Casimir bounds for spins 1 and 5/2 on a polyhedron of 7 triangles and 3 pentagons

Sites 1, 3, 5, 6, 9, 10 have spin s = 1; sites 2, 4, 7, 8 have spin s = 5/2. H = Σ J Sᵢ·Sⱼ over 18 bonds:
J = 2 on 1–9, 3–5, 5–6, 9–10
J = 1 on 1–2, 1–8, 3–4, 4–5, 4–6, 5–9, 7–10, 8–10
J = −1 on 2–3, 2–7, 2–8, 6–7, 7–8, 8–9
Bound E₀, the lowest of its 944,784 energies, by splitting H into solvable pieces.

Bounds, including those in the coupled state's steps, are rounded outwards (lower ones down, upper ones up). Gaps, the slack and its shares come from the printed numbers.

If H is a sum of pieces, E₀ is at least the sum of their lowest eigenvalues. S(A) sums the spins on the sites A, so S(A)² = Σ s(s+1) + 2Σ Sᵢ·Sⱼ. Two such spins of sizes a and b, coupled to c (written a ⊗ b → c), have S(A)·S(B) = [c(c+1) − a(a+1) − b(b+1)]/2. Images are under (1 10)(2 7)(3 6).

Minimizing each bond, E₀ ≥ −7×1×(5/2 + 1) − 4×2×1×(1 + 1) − 3×1×(5/2) − 3×(5/2)×(5/2) − 1×(1 + 1) = −68.75. That would need S₅·S(3,4,6,9) = −3×2 − 3.5 = −9.5, below its minimum −6.5.

A star is a site with some of its neighbours. A linear program shares the couplings among stars:
  S₁·S(2,8,9) ≥ −1×(6 + 1) = −7; likewise S₁₀·S(7,8,9)
  S₅·S(3,4,6) ≥ −1×(9/2 + 1) = −5.5
  S₉·S(1,5,10) ≥ −1×(3 + 1) = −4
  S₃·S(4,5) ≥ −1×(7/2 + 1) = −4.5; likewise S₆·S(4,5)
  −S₂·S₃ ≥ −(5/2)×1 = −2.5; likewise S₆·S₇
  −S₂·S₇ ≥ −(5/2)×(5/2) = −6.25
  −S₂·S₈ ≥ −(5/2)×(5/2) = −6.25; likewise S₇·S₈
  −S₈·S₉ ≥ −(5/2)×1 = −2.5
Pairs in several pieces get their full J: 2×1 = 2 on 1–9, 3–5 (and pairs equivalent by symmetry). So E₀ ≥ −2×7 − 5.5 − 4 − 2×4.5 − 2×2.5 − 6.25 − 2×6.25 − 2.5 = −58.75. No weights do better: ⟨Sᵢ·Sⱼ⟩ = −3 on 1–2, 7–10; −2.5 on 1–8, 8–10; −1.5 on 1–9, 9–10; 2.5 on 2–3, 6–7, 8–9; 6.25 on 2–7, 2–8, 7–8; −3.375 on 3–4, 4–6; −1.125 on 3–5, 5–6; −3.25 on 4–5; −1 on 5–9 obeys all such inequalities at this energy. But it makes S(3,4,5)² = 12.75 + 2×(−3.375 − 1.125 − 3.25) = −2.75, below its minimum 0.75.

Adding triangles:
  S₁·S(2,8,9) ≥ −1×(6 + 1) = −7; likewise S₁₀·S(7,8,9)
  S₉·S(1,5,10) ≥ −1×(3 + 1) = −4
  0.5 S₃·S(4,5) ≥ −0.5×1×(7/2 + 1) = −2.25; likewise S₆·S(4,5)
  0.25 S(3,4,5)² ≥ 0.25×(1/2)×(3/2) = 0.1875; likewise S(4,5,6)²
  S₅·S(3,6) ≥ −1×(2 + 1) = −3
  −S₂·S₃ ≥ −(5/2)×1 = −2.5; likewise S₆·S₇
  −S₂·S₇ ≥ −(5/2)×(5/2) = −6.25
  −S₂·S₈ ≥ −(5/2)×(5/2) = −6.25; likewise S₇·S₈
  −S₈·S₉ ≥ −(5/2)×1 = −2.5
Pairs in several pieces get their full J: 2×1 = 2 on 1–9; 2×0.5 = 1 on 3–4, 4–5; 1 + 2×0.5 = 2 on 3–5 (and pairs equivalent by symmetry). Subtract the squares' s(s+1) terms, 1×2 + 0.5×8.75 = 6.375. So E₀ ≥ −2×7 − 4 − 2×2.25 + 2×0.1875 − 3 − 2×2.5 − 6.25 − 2×6.25 − 2.5 − 6.375 = −57.75. Bicliques such as S(1,7)·S(2,8) gain nothing.

S(A)², S(B)² and S(A)·S(B) commute, so mixed pieces are solvable too, bonded or not:
  S₁·S(2,8,9) ≥ −1×(6 + 1) = −7; likewise S₁₀·S(7,8,9)
  S₄·S(3,5,6) + S(3,5,6)² is least at 5/2 ⊗ 1 → 3/2: (−3.5) + 2 = −1.5
  S₉·S(1,5,10) ≥ −1×(3 + 1) = −4
  −S₂·S₃ ≥ −(5/2)×1 = −2.5; likewise S₆·S₇
  −S₂·S₇ ≥ −(5/2)×(5/2) = −6.25
  −S₂·S₈ ≥ −(5/2)×(5/2) = −6.25; likewise S₇·S₈
  −2 S₃·S₆ ≥ −2×1×1 = −2
  −S₈·S₉ ≥ −(5/2)×1 = −2.5
Pairs in several pieces get their full J: 2×1 = 2 on 1–9; 2 − 2 = 0 on 3–6 (and pairs equivalent by symmetry). Subtract the squares' s(s+1) terms, 3×2 = 6. So E₀ ≥ −2×7 − 1.5 − 4 − 2×2.5 − 6.25 − 2×6.25 − 2 − 2.5 − 6 = −53.75.

Any state's mean energy bounds E₀ from above. A collinear state with 2, 3, 6, 7, 8, 9 down frustrates 4–5 and gives −3×6.25 − 9×2.5 − 4×2 − 1 + 2.5 = −47.75. In a coupled state Sᵢ acts as gᵢS(A) (projection theorem), with g = 1 at first. Joining A to B adds the energy K times the product S(A)·S(B), where K = Σ J gᵢgⱼ over the bonds between them:
  Align S(1,10) to 2: g = 1/2.
  Align S(2,7,8,9) to 17/2: g = 2/17 for s = 1 and 5/17 for s = 5/2, inner bonds −3×1×6.25 − 1×2.5 = −21.25.
  Align S(3,6) to 2: g = 1/2.
  Align S(4,5) to 7/2: g = 2/7 for s = 1 and 5/7 for s = 5/2, inner bonds 1×2.5 = 2.5.
  S(1,10) with S(2,7,8,9), 2 ⊗ 17/2 → 13/2: product (48.75 − 6 − 80.75)/2 = −19, K = 4×1×(5/17)×(1/2) + 2×2×(2/17)×(1/2) = 14/17, energy −266/17; g scales by (6 − 19)/48.75 = −4/15 and 19/15.
  S(1,2,7,8,9,10) with S(3,6), 13/2 ⊗ 2 → 17/2: product (80.75 − 48.75 − 6)/2 = 13, K = −2×1×(19/51)×(1/2) = −19/51, energy −247/51; g scales by (48.75 + 13)/80.75 = 13/17 and 4/17.
  S(1,2,3,6…10) with S(4,5), 17/2 ⊗ 7/2 → 5: product (30 − 80.75 − 15.75)/2 = −33.25, K = 2×1×(2/17)×(5/7) + 2×2×(2/17)×(2/7) + 1×(494/4335)×(2/7) > 0.33507, energy < −11.141.
So E₀ ≤ −21.25 + 2.5 − 266/17 − 247/51 − 11.141 < −50.381, with S = 5.

method | certified E₀ | relative gap to −51.761
18 bonds | ≥ −68.750 | 33%
+ 90 stars | ≥ −58.750 | 14%
+ 7 triangles | ≥ −57.750 | 12%
+ 6 bicliques | ≥ −57.750 | 12%
11 pieces as above | ≥ −53.750 | 3.8%
SDP, ⟨O†O⟩ ≥ 0 for O linear in the spins (27 moments, <0.1 s) | ≥ −77.717 | 50%
SDP, O quadratic (576 moments, 0.4 s) | ≥ −51.843 | 0.16%
collinear | ≤ −47.750 | 7.7%
coupled | ≤ −50.381 | 2.7%
matrix-product state (80 multiplets kept, S = 5, 1 s) | ≤ −51.761 | 0

Uncertified ⟨Sᵢ·Sⱼ⟩, averaged over images, in the matrix-product state (coupled state in brackets): −2.79 (−2.79) on 1–2, −2.82 (−2.79) on 1–8, −1.25 (−1.12) on 1–9, 2.30 (2.42) on 2–3, 6.20 (6.25) on 2–7, 6.21 (6.25) on 2–8, −2.97 (−2.79) on 3–4, −1.32 (−1.12) on 3–5, 2.43 (2.50) on 4–5, −1.07 (−1.08) on 5–9, 2.44 (2.50) on 8–9. The last split's slack, −51.761 + 53.75 = 1.989, divides among its pieces by how far their means in that state (from unrounded correlations) exceed their minima:
piece | mean | minimum | share with images
S₄·S(3,5,6) + S(3,5,6)² | −0.81 | −1.5 | 35%
S₉·S(1,5,10) | −3.566 | −4 | 22%
−S₂·S₃ | −2.30 | −2.5 | 20%
S₁·S(2,8,9) | −6.857 | −7 | 14%
−S₂·S₈ | −6.215 | −6.25 | 4%
−S₈·S₉ | −2.443 | −2.5 | 3%
−S₂·S₇ | −6.201 | −6.25 | 2%
−2 S₃·S₆ | −1.9995 | −2 | <0.5%